Rydberg blockade on a 26-site patch of the honeycomb lattice, at detuning Δ = 1.5

26 atoms sit on a triangular grid of spacing 1 (dots are empty):
   .   .   .   .   1   .
 .   .   .   2   3   .   .
   .   .   4   .   5   6
 7   8   .   9  10   .  11
   .  12  13   .  14  15
16  17   .  18  19   .  20
   .   .  21   .  22  23
 .   .   .  24  25   .   .
   .   .   .   .  26   .
A radius of 1.9 blockades 79 pairs. No such pair may be doubly excited. In units of half the Rabi frequency, H = −Σ σˣᵢ − Δk on the allowed configurations, where k counts excited atoms and Δ = 1.5. Bound the lowest energy E₀.

Bounds, including those on Hψ/ψ, ⟨k⟩ and the cliques' levels, are rounded outwards (lower ones down, upper ones up). Widths come from the printed bounds.

Keeping the blockade only inside the cliques {1}, {2,4,9}, {3,5,6,10}, {7,16}, {8,12,17}, {11,14,15,20}, {13,18,19,21}, {22,24,25,26}, {23} enlarges the space, which can only lower the energy. Each clique is then a superatom whose drive grows as √size, with lowest level −(1.5 + √(2.25 + 4×4))/2 > −2.887, −(1.5 + √(2.25 + 4×3))/2 > −2.638, −(1.5 + √(2.25 + 4×2))/2 > −2.351 and −(1.5 + √(2.25 + 4×1))/2 = −2, so E₀ ≥ −4×2.887 − 2×2.638 − 2.351 − 2×2 = −23.175.

Off-diagonal elements are ≤ 0, so E₀ ≥ min Hψ/ψ for any ψ > 0 (Barta). The N(k) configurations with k excitations leave at most F(k) atoms free to be excited. Take ψ = 0.83ᵏ. Then Hψ/ψ (last column) is lowest for an excited set that leaves the most free:
k | N | such a set | its free atoms | F | −k/0.83 − 1.5k − 0.83F ≥
0 | 1 | {} | {1…26} | 26 | −21.58
1 | 26 | {1} | {4,6…26} | 22 | −20.97
2 | 246 | {7,17} | {1…6,9,10,11,14,15,18,19,20,22…26} | 19 | −21.18
3 | 1083 | {1,7,17} | {4,6,9,10,11,14,15,18,19,20,22…26} | 15 | −20.57
4 | 2353 | {1,4,7,17} | {6,11,14,15,18,19,20,22…26} | 12 | −20.78
5 | 2511 | {1,4,6,7,17} | {14,18,19,20,22…26} | 9 | −21
6 | 1289 | {1,4,6,7,17,20} | {18,19,24,25,26} | 5 | −20.38
7 | 308 | {1,4,6,14,21,23,26} | {7,12,16} | 3 | −21.43
8 | 27 | {1,4,6,7,14,17,23,24} | {} | 0 | −21.64
So this ψ gives E₀ ≥ −21.64. From above, ψ = 1.2ᵏ weights the rows by N×1.44ᵏ ≈ 1, 37.4, 510, 3234, 10,117, 15,547, 11,493, 3954, 499. The unrounded weights give ⟨k⟩ ≥ 5.057, so E₀ ≤ −(1.5 + 2/1.2)⟨k⟩ ≤ −16.01.

Now let ψ be any function of k. Barta gives E₀ ≥ −20.86 if every ratio r(k) = ψ(k+1)/ψ(k) has F(k)r(k) ≤ 20.86 − 1.5k − k/r(k−1). Rounding each down:
  r(0) = 20.86/26 → 0.802
  r(1) = (20.86 − 1.5 − 1/0.802)/22 → 0.823
  r(2) = (20.86 − 3 − 2/0.823)/19 → 0.812
  r(3) = (20.86 − 4.5 − 3/0.812)/15 → 0.844
  r(4) = (20.86 − 6 − 4/0.844)/12 → 0.843
  r(5) = (20.86 − 7.5 − 5/0.843)/9 → 0.825
  r(6) = (20.86 − 9 − 6/0.825)/5 → 0.917
  r(7) = (20.86 − 10.5 − 7/0.917)/3 → 0.908
and finally 20.86 − 12 − 8/0.908 ≈ 0.049 ≥ 0. This is a tridiagonal eigenproblem with squared off-diagonals (k+1)F(k) = 26, 44, 57, 60, 60, 54, 35, 24. Rayleigh's upper bound replaces F(k) by its mean (k+1)N(k+1)/N(k), giving 26, 2²×246/26 ≈ 37.8, 3²×1083/246 ≈ 39.6, 4²×2353/1083 ≈ 34.8, 5²×2511/2353 ≈ 26.7, 6²×1289/2511 ≈ 18.5, 7²×308/1289 ≈ 11.7, 8²×27/308 ≈ 5.61.

Or each excited atom brings its own factor:
atoms | neighbours | factor | true occupation ≈
1, 26 | 1: {2,3,5} | 1.08 | 0.67
7, 16 | 7: {8,12,16} | 0.97 | 0.35
2, 24 | 2: {1,3,4,5,9} | 0.77 | 0.06
6, 23 | 6: {3,5,10,11,15} | 1.12 | 0.52
8, 17 | 8: {4,7,12,13,17} | 0.95 | 0.29
11, 20 | 11: {5,6,14,15,20} | 0.87 | 0.18
3, 25 | 3: {1,2,4,5,6,10} | 0.62 | 0.02
4, 21 | 4: {2,3,8,9,10,13} | 0.92 | 0.34
12 | 12: {7,8,9,13,16,17,18} | 0.64 | 0.02
15 | 15: {6,10,11,14,19,20,23} | 0.54 | 0.01
5, 22 | 5: {1,2,3,6,9,10,11,14} | 0.38 | 0.004
9, 18 | 9: {2,4,5,10,12,13,14,18} | 0.92 | 0.17
10, 19 | 10: {3,4,5,6,9,13,14,15,19} | 0.72 | 0.09
13 | 13: {4,8,9,10,12,17,18,19,21} | 0.29 | 0.01
14 | 14: {5,9,10,11,15,18,19,20,22} | 0.7 | 0.21
Of the 7844 configurations, none is worse than the first of these three:
  {3,8,9,15,16,21,22} excited, none free: −10.5 − 1/0.62 − 1/0.95 − 2/0.92 − 1/0.54 − 1/0.97 − 1/0.38 ≥ −20.854
  {1,4,6,7,17,18,20,25} excited, none free: −12 − 1/1.08 − 2/0.92 − 1/1.12 − 1/0.97 − 1/0.95 − 1/0.87 − 1/0.62 ≥ −20.839
  {1,6,8,9,16,19,20,24} excited, none free: −12 − 1/1.08 − 1/1.12 − 1/0.95 − 1/0.92 − 1/0.97 − 1/0.72 − 1/0.87 − 1/0.77 ≥ −20.827
So E₀ ≥ −20.854, against −21.64 with one factor.

Barta's and Rayleigh's bounds, each optimized separately, with parameters counted after symmetry and widths relative to the 5.3806 that driving provably gains below −12:
  ψ(k), from the two tridiagonal eigenvalues (8 parameters): [−20.8544, −16.2025], 86%
  a factor per excited atom (15 parameters, 0.1 s): [−20.8218, −17.0835], 69%
  × a function of k (22 parameters, 0.2 s): [−19.6801, −17.1143], 48%
  × a factor per free atom (36 parameters, 0.6 s): [−18.0587, −17.3236], 14%
  × pair factors at distance 2 in the blockade graph (94 parameters, 9 s): [−17.7743, −17.3468], 7.9%
  eigenvector (all 7844 configurations): [−17.3807, −17.3806]

Eigenvectors also give E₀ ≥ −16.0359 at Δ = 1.25 and −18.8357 at 1.75. By concavity in Δ, the ground state's ⟨k⟩ lies between 4(17.3806 − 16.0359) = 5.3788 and 4(18.8357 − 17.3806) = 5.8204.